Two-dimensional H⁻ in a trap: a lower bound from the local energy, built term by term

Electrons 1 and 2 move in the xy plane around a fixed nucleus of charge 1. Their distances from it are a and b, and from each other u, and ∇ acts on the coordinates of both. A harmonic trap of frequency 3 pulls both towards the nucleus. E is the ground-state energy. In atomic units
  H = −∇²/2 + V, with V = −1/a − 1/b + 1/u + 9a²/2 + 9b²/2.
A large variational calculation gives E ≈ 0.84624 (computed). The task is to prove a lower bound without a basis set.

The configurations are |a − b| ≤ u ≤ a + b. The cosines of the triangle's angles at 1, 2 and the nucleus are c₁ = (a² + u² − b²)/(2au), c₂ = (b² + u² − a²)/(2bu) and c = (a² + b² − u²)/(2ab). The lowest state is unique and has no nodes, so it is a function of a, b and u that is symmetric in a and b. With Δ = ∇²,
  |∇a|² = 1, |∇b|² = 1, |∇u|² = 2, ∇a·∇b = 0, ∇a·∇u = c₁, ∇b·∇u = c₂, Δa = 1/a, Δb = 1/b, Δu = 2/u.

The local energy of φ = exp(−S) is
  W = Hφ/φ = V + ΔS/2 − |∇S|²/2.
For any state ψ of this form, integration by parts gives ⟨ψ|H − W|ψ⟩ = ∫|∇ψ − ψ∇φ/φ|²/2 ≥ 0, so E ≥ inf W (Barta's inequality). Here S must be finite inside the region. It may have cusps, but no kink across a surface, which would add a delta function to W. W is concave in the coefficients of S, so optimizing them is a convex problem with one constraint for each configuration, and only a few constraints are active. Adding a multiple of f to S changes W at the rate Δf/2 − ∇S·∇f. It can raise the best bound by at most its coefficient times the sum of these rates, weighted by the active constraints' Lagrange multipliers. Limits are for ε → 0⁺. Where W diverges, the constraint is that its leading coefficient is not negative, and the rates are those of that coefficient. The rates use the printed coefficients. Multipliers and optimized values are only computed. The multipliers add up to 1, apart from those where W diverges, and negligible ones are left out. “Proved” means that W ≥ the bound, with its denominators cleared, was verified rigorously for all configurations by Bernstein subdivision. Proved bounds are rounded down, and the gaps and their percentages come from the bounds and E as printed.

Start with S = α(a + b) + βu + γ(a² + b²), for which
  W = (α − 2)/(2a) + (α − 2)/(2b) + (β + 1)/u + 4γ − β² + 9a²/2 + 9b²/2 − (α + 2γa)²/2 − (α + 2γb)²/2 − βc₁(α + 2γa) − βc₂(α + 2γb).
With γ = 0.6, β = −0.24 and α = 2, E ≥ −0.31 is proved, which leaves a gap of 1.2 to the computed E.
At the optimum, the active constraints are:
  (1) a = 0.64, b = 0.085, u = 0.555 (in line on the same side of the nucleus): multiplier 0.6
  (2) a = 0.46, b = 0.46, u = 0.75 (109° apart as seen from the nucleus): multiplier 0.4
Constraint (1) lies on a = b + ℓ, u = ℓ for some ℓ, where
  W = (α − 2)/(2b) + (β + 1)/ℓ + 9(b + ℓ)²/2 + 4γ + 9b²/2 + (α − 2)/(2(b + ℓ)) − (α + β + 2γ(b + ℓ))²/2 − (α − β + 2γb)²/2.

Each new term comes from a scan of simple ones, with constants sized from the variational wave function. Every candidate in turn is added, with all the coefficients roughly optimized, and one is picked by how much of the gap it closes, with a penalty for a long Δf. The other candidates shown are sampled afterwards, favouring those that gain, but leaving out any that beat it or nearly tie. Pairs of the candidates shown are tried too, though some may be skipped. A pair is kept only if it looks clearly better than those tried that include the term picked and have no tiny coefficient. The search also tries dropping a term that it added earlier, or changing any constant in it. These tries are reported only when they are adopted.

Round 1. About 130 candidates are tried for a term δf, including these:
  f = abu/(0.5 + a + b + u)³.
  f = ln(0.2 + a² + b²), Δf = 8/(0.2 + a² + b²) − 4a²/(0.2 + a² + b²)² − 4b²/(0.2 + a² + b²)².
  f = au/(0.5 + a + b + u) + bu/(0.5 + a + b + u).
  f = ab/(a + b), Δf = a/(b(a + b)) + b/(a(a + b)) − 3a/(a + b)² − 3b/(a + b)² + 4ab/(a + b)³.
  f = b²/(3 + a + u) + a²/(3 + b + u).
  f = (a − u)²/(0.3 + a + u) + (b − u)²/(0.3 + b + u).
  f = u², Δf = 8.
With all the coefficients optimized again:
  f | rates at (1), (2) | weighted sum | best δ | bound
  abu/(0.5 + a + b + u)³ | 0.075, −0.086 | 0.011 | no gain (meaning under about 1% of what is left to gain)
  ln(0.2 + a² + b²) | −1.6, −2.7 | −2.0 | −0.20 | 0.12
  au/(0.5 + a + b + u) + bu/(0.5 + a + b + u) | 0.26, −1.2 | −0.32 | −0.56 | −0.18
  ab/(a + b) | 1.6, −1.2 | 0.48 | 0.50 | −0.04
  b²/(3 + a + u) + a²/(3 + b + u) | −0.19, −0.052 | −0.13 | −4.0 | −0.05
  (a − u)²/(0.3 + a + u) + (b − u)²/(0.3 + b + u) | 1.7, 0.97 | 1.4 | no gain
  u² | 3.8, −1.5 | 1.7 | 0.17 | −0.14
Keep ln(0.2 + a² + b²), so that S = α(a + b) + βu + γ(a² + b²) + δ ln(0.2 + a² + b²).
With δ = −0.2, γ = 0.9, β = −0.27 and α = 2.02, E ≥ 0.1 is proved, which leaves a gap of 0.75.
At the optimum, the active constraints are:
  (1) a = 0.21, b = 0.21, u = 0.42 (in line on opposite sides of the nucleus): multiplier 0.28
  (2) a = 0.64, b = 0.64, u = 0.787 (76° apart as seen from the nucleus): multiplier 0.26
  (3) a = 0.74, b = 0.16, u = 0.58 (in line on the same side of the nucleus): multiplier 0.25
  (4) a = 0.53, b = 0.059, u = 0.471 (in line on the same side of the nucleus): multiplier 0.21
Constraint (1) lies on a = 0.5u, b = 0.5u, where
  W = (2α + β − 3)/u + 4γ + 9u²/4 + 4δ/(0.2 + 0.5u²) − δu²/(0.2 + 0.5u²)² − (α + β + γu + δu/(0.2 + 0.5u²))².

Round 2. About 130 candidates are tried for a term ηf, including these:
  f = ln(1 + a² + b²), Δf = 8/(1 + a² + b²) − 4a²/(1 + a² + b²)² − 4b²/(1 + a² + b²)².
  f = 1/(2 + a + b), Δf = −1/(a(2 + a + b)²) − 1/(b(2 + a + b)²) + 4/(2 + a + b)³.
  f = au/(1 + a + u)² + bu/(1 + b + u)².
  f = ln(0.1 + a²) + ln(0.1 + b²), Δf = 4/(0.1 + a²) − 4a²/(0.1 + a²)² + 4/(0.1 + b²) − 4b²/(0.1 + b²)².
  f = ln(0.2 + u), Δf = 2/(u(0.2 + u)) − 2/(0.2 + u)².
  f = ln(5 + a + b + u), Δf = 1/(a(5 + a + b + u)) + 1/(b(5 + a + b + u)) + 2/(u(5 + a + b + u)) − 2(2 + c₁ + c₂)/(5 + a + b + u)².
With all the coefficients optimized again:
  f | rates at (1), (2), (3), (4) | weighted sum | best η | bound
  ln(1 + a² + b²) | 2.11, −2.17, −0.967, 0.683 | −0.072 | no gain
  1/(2 + a + b) | −0.045, 0.42, 0.25, −0.60 | 0.033 | no gain
  au/(1 + a + u)² + bu/(1 + b + u)² | −0.20, −0.63, −0.34, 0.65 | −0.17 | −1.1 | 0.20
  ln(0.1 + a²) + ln(0.1 + b²) | 8.6, −12, 0.63, 11 | 1.8 | no gain
  ln(0.2 + u) | −4.7, −2.8, 0.31, 1.1 | −1.7 | −0.14 | 0.29
  ln(5 + a + b + u) | −0.15, −0.88, −0.028, 1.1 | −0.047 | −1.3 | 0.15
Keep ln(0.2 + u), so that S = α(a + b) + βu + γ(a² + b²) + δ ln(0.2 + a² + b²) + η ln(0.2 + u).
With η = −0.14, δ = −0.24, γ = 0.9, β = −0.14 and α = 2.06, E ≥ 0.27 is proved, which leaves a gap of 0.58.
At the optimum, the active constraints are:
  (1) a = 0.596, b = 0.596, u = 1.06 (126° apart as seen from the nucleus): multiplier 0.51
  (2) a = 0.373, b = 0.073, u = 0.3 (in line on the same side of the nucleus): multiplier 0.46
  (3) a = 0.22, b = 0.22, u = 0.44 (in line on opposite sides of the nucleus): multiplier 0.03
Constraint (1) lies on a = b, where
  W = (α − 2)/b + (β + 1)/u + 4γ + 9b² + 4δ/(0.2 + 2b²) − 4δb²/(0.2 + 2b²)² + η/(u(0.2 + u)) − η/(0.2 + u)² − (4b² − u²)(β + η/(0.2 + u))²/(4b²) − (α + 0.5βu/b + 2γb + 2δb/(0.2 + 2b²) + 0.5ηu/(b(0.2 + u)))².

Round 3. About 130 candidates are tried for a term ζf, including these:
  f = u²/(0.3 + a + b)², Δf = 8/(0.3 + a + b)² − 2u²/(a(0.3 + a + b)³) − 2u²/(b(0.3 + a + b)³) − 8u(c₁ + c₂)/(0.3 + a + b)³ + 12u²/(0.3 + a + b)⁴.
  f = (a − b)²/(0.2 + u)², Δf = 2(a − b)/(a(0.2 + u)²) − 2(a − b)/(b(0.2 + u)²) + 4/(0.2 + u)² − 4(a − b)²/(u(0.2 + u)³) + 8(a − b)(c₂ − c₁)/(0.2 + u)³ + 12(a − b)²/(0.2 + u)⁴.
  f = ln(0.3 + a² + b² + u²), Δf = 240(2 + 5a² + 5b²)/(3 + 10a² + 10b² + 10u²)².
  f = ln(0.5 + (a − b)²), Δf = 2(a − b)/(a(0.5 + (a − b)²)) − 2(a − b)/(b(0.5 + (a − b)²)) + 4/(0.5 + (a − b)²) − 8(a − b)²/(0.5 + (a − b)²)².
With all the coefficients optimized again:
  f | rates at (1), (2), (3) | weighted sum | best ζ | bound
  u²/(0.3 + a + b)² | −1.0, 8.0, −4.1 | 3.0 | 0.044 | 0.41
  (a − b)²/(0.2 + u)² | 1.3, −20, 4.9 | −8.4 | −0.030 | 0.48
  ln(0.3 + a² + b² + u²) | −5.9, 9.1, 0.76 | 1.2 | 0.061 | 0.35
  ln(0.5 + (a − b)²) | 4, −2.5, 4 | 1.0 | 0.055 | 0.32
Keep (a − b)²/(0.2 + u)², so that S = α(a + b) + βu + γ(a² + b²) + δ ln(0.2 + a² + b²) + η ln(0.2 + u) + ζ(a − b)²/(0.2 + u)².
With ζ = −0.03, η = −0.168, δ = −0.2, γ = 0.88, β = −0.16 and α = 2, E ≥ 0.48 is proved, which leaves a gap of 0.37.
At the optimum, the active constraints are:
  (1) a = 0.58, b = 0.58, u = 0.81 (89° apart as seen from the nucleus): multiplier 0.41
  (2) a = 0.2, b = 0.2, u = 0.4 (in line on opposite sides of the nucleus): multiplier 0.3
  (3) a = 0.69, b = 0.17, u = 0.52 (in line on the same side of the nucleus): multiplier 0.29
  (4) a = ε + ε², b = ε², u = ε (both at the nucleus, in line on the same side of the nucleus): ε²W → α/2 − 1, multiplier 0.76
  (5) a = 0.5ε, b = 0.5ε, u = ε (both at the nucleus, in line on opposite sides of the nucleus): εW → 2α + β + 5η − 3, multiplier 0.42

Round 4. About 130 candidates are tried for a term κf, including these:
  f = ln(2 + a² + u²) + ln(2 + b² + u²), Δf = 12/(2 + a² + u²) − 4a²/(2 + a² + u²)² − 8u²/(2 + a² + u²)² − 8auc₁/(2 + a² + u²)² + 12/(2 + b² + u²) − 4b²/(2 + b² + u²)² − 8u²/(2 + b² + u²)² − 8buc₂/(2 + b² + u²)².
  f = ln(0.5 + (a − b)²).
  f = ln(0.05 + a + b − u), Δf = 1/(a(0.05 + a + b − u)) + 1/(b(0.05 + a + b − u)) − 2/(u(0.05 + a + b − u)) − 2(2 − c₁ − c₂)/(0.05 + a + b − u)².
  f = (b − u)/(0.5 + a) + (a − u)/(0.5 + b), Δf = 1/(b(0.5 + a)) − 2/(u(0.5 + a)) − (b − u)/(a(0.5 + a)²) + 2c₁/(0.5 + a)² + 2(b − u)/(0.5 + a)³ + 1/(a(0.5 + b)) − 2/(u(0.5 + b)) − (a − u)/(b(0.5 + b)²) + 2c₂/(0.5 + b)² + 2(a − u)/(0.5 + b)³.
  f = ln(0.05 + (a − b)²), Δf = 2(a − b)/(a(0.05 + (a − b)²)) − 2(a − b)/(b(0.05 + (a − b)²)) + 4/(0.05 + (a − b)²) − 8(a − b)²/(0.05 + (a − b)²)².
  f = ln(3 + a + u) + ln(3 + b + u), Δf = 1/(a(3 + a + u)) + 2/(u(3 + a + u)) − (3 + 2c₁)/(3 + a + u)² + 1/(b(3 + b + u)) + 2/(u(3 + b + u)) − (3 + 2c₂)/(3 + b + u)².
With all the coefficients optimized again:
  f | rates at (1), (2), (3), (4), (5) | weighted sum | best κ | bound
  ln(2 + a² + u²) + ln(2 + b² + u²) | −2.4, 2.1, 2.8, 0, 0 | 0.46 | 0.092 | 0.51
  ln(0.5 + (a − b)²) | 4, 4, −1.9, 0, 0 | 2.3 | 0.042 | 0.55
  ln(0.05 + a + b − u) | −7.2, 50, −22, 10, 20 | 22 | 0.0013 | 0.49
  (b − u)/(0.5 + a) + (a − u)/(0.5 + b) | 0.72, 8.3, −8.9, 1, 0 | 0.96 | no gain
  ln(0.05 + (a − b)²) | 40, 40, −11, 0, 0 | 25 | 0.0045 | 0.52
  ln(3 + a + u) + ln(3 + b + u) | −1.88, −0.319, 0.590, 0.167, 1.33 | −0.0099 | no gain
Keep ln(0.5 + (a − b)²), so that S = α(a + b) + βu + γ(a² + b²) + δ ln(0.2 + a² + b²) + η ln(0.2 + u) + ζ(a − b)²/(0.2 + u)² + κ ln(0.5 + (a − b)²).
With κ = 0.04, ζ = −0.045, η = −0.176, δ = −0.2, γ = 0.87, β = −0.12 and α = 2, E ≥ 0.53 is proved, which leaves a gap of 0.32.
At the optimum, the active constraints are:
  (1) a = 0.74, b = 0.34, u = 0.73 (75° apart as seen from the nucleus): multiplier 0.47
  (2) a = 0.2, b = 0.2, u = 0.4 (in line on opposite sides of the nucleus): multiplier 0.3
  (3) a = 0.73, b = 0.12, u = 0.61 (in line on the same side of the nucleus): multiplier 0.23
  (4) a = ε + ε², b = ε², u = ε (both at the nucleus, in line on the same side of the nucleus): ε²W → α/2 − 1, multiplier 1.2
  (5) a = 2.4 + ε, b = ε, u = 2.4 (electron 2 at the nucleus, in line on the same side of the nucleus): εW → α/2 − 60ζ/169 − 120κ/313 − 1, multiplier 0.58
  (6) a = 0.5 + ε, b = 0.5, u = ε (electrons 1 and 2 together): εW → β + 5η + 1, multiplier 0.46

Round 5. About 120 candidates are tried for a term νf, including these:
  f = ln(2 + a² + u²) + ln(2 + b² + u²).
  f = ln(0.5 + u), Δf = 4/(u(1 + 2u)²).
  f = (a − u)²/(3 + a + u)² + (b − u)²/(3 + b + u)².
  f = b(a − u)/(1 + a + u) + a(b − u)/(1 + b + u).
  f = (a − b)²/(0.3 + a + b)³, Δf = 2(a − b)/(a(0.3 + a + b)³) − 2(a − b)/(b(0.3 + a + b)³) + 4/(0.3 + a + b)³ − 3(a − b)²/(a(0.3 + a + b)⁴) − 3(a − b)²/(b(0.3 + a + b)⁴) + 24(a − b)²/(0.3 + a + b)⁵.
  f = ln(0.3 + (a − u)²) + ln(0.3 + (b − u)²).
  f = (a − b)²/(0.3 + a + b)², Δf = 2(a − b)/(a(0.3 + a + b)²) − 2(a − b)/(b(0.3 + a + b)²) + 4/(0.3 + a + b)² − 2(a − b)²/(a(0.3 + a + b)³) − 2(a − b)²/(b(0.3 + a + b)³) + 12(a − b)²/(0.3 + a + b)⁴.
With all the coefficients optimized again:
  f | rates at (1), (2), (3), (4), (5), (6) | weighted sum | best ν | bound
  ln(2 + a² + u²) + ln(2 + b² + u²) | −1.2, 2.0, 2.2, 0, 0, 0 | 0.54 | 0.088 | 0.590
  ln(0.5 + u) | −1.6, −2.1, 0.55, 0, 0, 2 | −0.34 | −0.17 | 0.599
  (a − u)²/(3 + a + u)² + (b − u)²/(3 + b + u)² | 0.20, 0.025, 0.30, 0, −0.12, −0.19 | 0.014 | no gain
  b(a − u)/(1 + a + u) + a(b − u)/(1 + b + u) | −0.091, −0.83, 1.2, 0, 0.60, −0.89 | −0.077 | no gain
  (a − b)²/(0.3 + a + b)³ | 1.2, 5.8, 0.75, 0, −0.28, 0 | 2.3 | 0.014 | 0.571
  ln(0.3 + (a − u)²) + ln(0.3 + (b − u)²) | 5.4, 0.62, 0.94, 0, −0.40, −3.6 | 1.1 | no gain
  (a − b)²/(0.3 + a + b)² | 1.2, 4.1, −0.46, 0, −0.62, 0 | 1.3 | 0.014 | 0.556
Keep ln(0.5 + u), so that S = α(a + b) + βu + γ(a² + b²) + δ ln(0.2 + a² + b²) + η ln(0.2 + u) + ζ(a − b)²/(0.2 + u)² + κ ln(0.5 + (a − b)²) + ν ln(0.5 + u).
With ν = −0.17, κ = 0.05, ζ = −0.05, η = −0.12, δ = −0.2, γ = 0.86, β = −0.048 and α = 2.005, E ≥ 0.59 is proved, which leaves a gap of 0.26.
At the optimum, the active constraints are:
  (1) a = 0.645, b = 0.475, u = 1.12 (in line on opposite sides of the nucleus): multiplier 0.3
  (2) a = 0.723, b = 0.196, u = 0.617 (50° apart as seen from the nucleus): multiplier 0.27
  (3) a = 0.72, b = 0.12, u = 0.6 (in line on the same side of the nucleus): multiplier 0.21
  (4) a = 0.17, b = 0.17, u = 0.3 (124° apart as seen from the nucleus): multiplier 0.18
  (5) a = 0.11, b = 0.11, u = 0.07 (37° apart as seen from the nucleus): multiplier 0.04
  (6) a = 2.6 + ε, b = ε, u = 2.6 (electron 2 at the nucleus, in line on the same side of the nucleus): εW → α/2 − 65ζ/196 − 130κ/363 − 1, multiplier 0.79
  (7) a = ε + ε², b = ε², u = ε (both at the nucleus, in line on the same side of the nucleus): ε²W → α/2 − 1, multiplier 0.52

Round 6. About 110 candidates are tried for a term τf, including these:
  f = ln(1 + a² + b²).
  f = (a − b)²/(0.5 + u)², Δf = 2(a − b)/(a(0.5 + u)²) − 2(a − b)/(b(0.5 + u)²) + 4/(0.5 + u)² − 4(a − b)²/(u(0.5 + u)³) + 8(a − b)(c₂ − c₁)/(0.5 + u)³ + 12(a − b)²/(0.5 + u)⁴.
  f = abu/(0.5 + a + b + u)³.
  f = (b − u)/(0.5 + a) + (a − u)/(0.5 + b).
With all the coefficients optimized again:
  f | best τ | bound
  ln(1 + a² + b²) | −0.44 | 0.650
  (a − b)²/(0.5 + u)² | −0.079 | 0.628
  abu/(0.5 + a + b + u)³ | −0.40 | 0.605
  (b − u)/(0.5 + a) + (a − u)/(0.5 + b) | −0.036 | 0.612
Keep ln(1 + a² + b²), so that S = α(a + b) + βu + γ(a² + b²) + δ ln(0.2 + a² + b²) + η ln(0.2 + u) + ζ(a − b)²/(0.2 + u)² + κ ln(0.5 + (a − b)²) + ν ln(0.5 + u) + τ ln(1 + a² + b²).
With τ = −0.45, ν = −0.2, κ = 0.05, ζ = −0.053, η = −0.11, δ = −0.12, γ = 1.056, β = −0.0387 and α = 2.001, E ≥ 0.642 is proved, which leaves a gap of 0.20.

In all, S = 2.001(a + b) − 0.0387u + 1.056(a² + b²) − 0.12 ln(0.2 + a² + b²) − 0.11 ln(0.2 + u) − 0.053(a − b)²/(0.2 + u)² + 0.05 ln(0.5 + (a − b)²) − 0.2 ln(0.5 + u) − 0.45 ln(1 + a² + b²)
gives E ≥ 0.642. The gap is 18% of the first one. Optimized, all the terms give 0.65, and leaving out one that was added earlier would give:
  without ln(0.2 + a² + b²): 0.58
  without ln(0.2 + u): 0.61
  without (a − b)²/(0.2 + u)²: 0.34
  without ln(0.5 + (a − b)²): 0.56
  without ln(0.5 + u): 0.58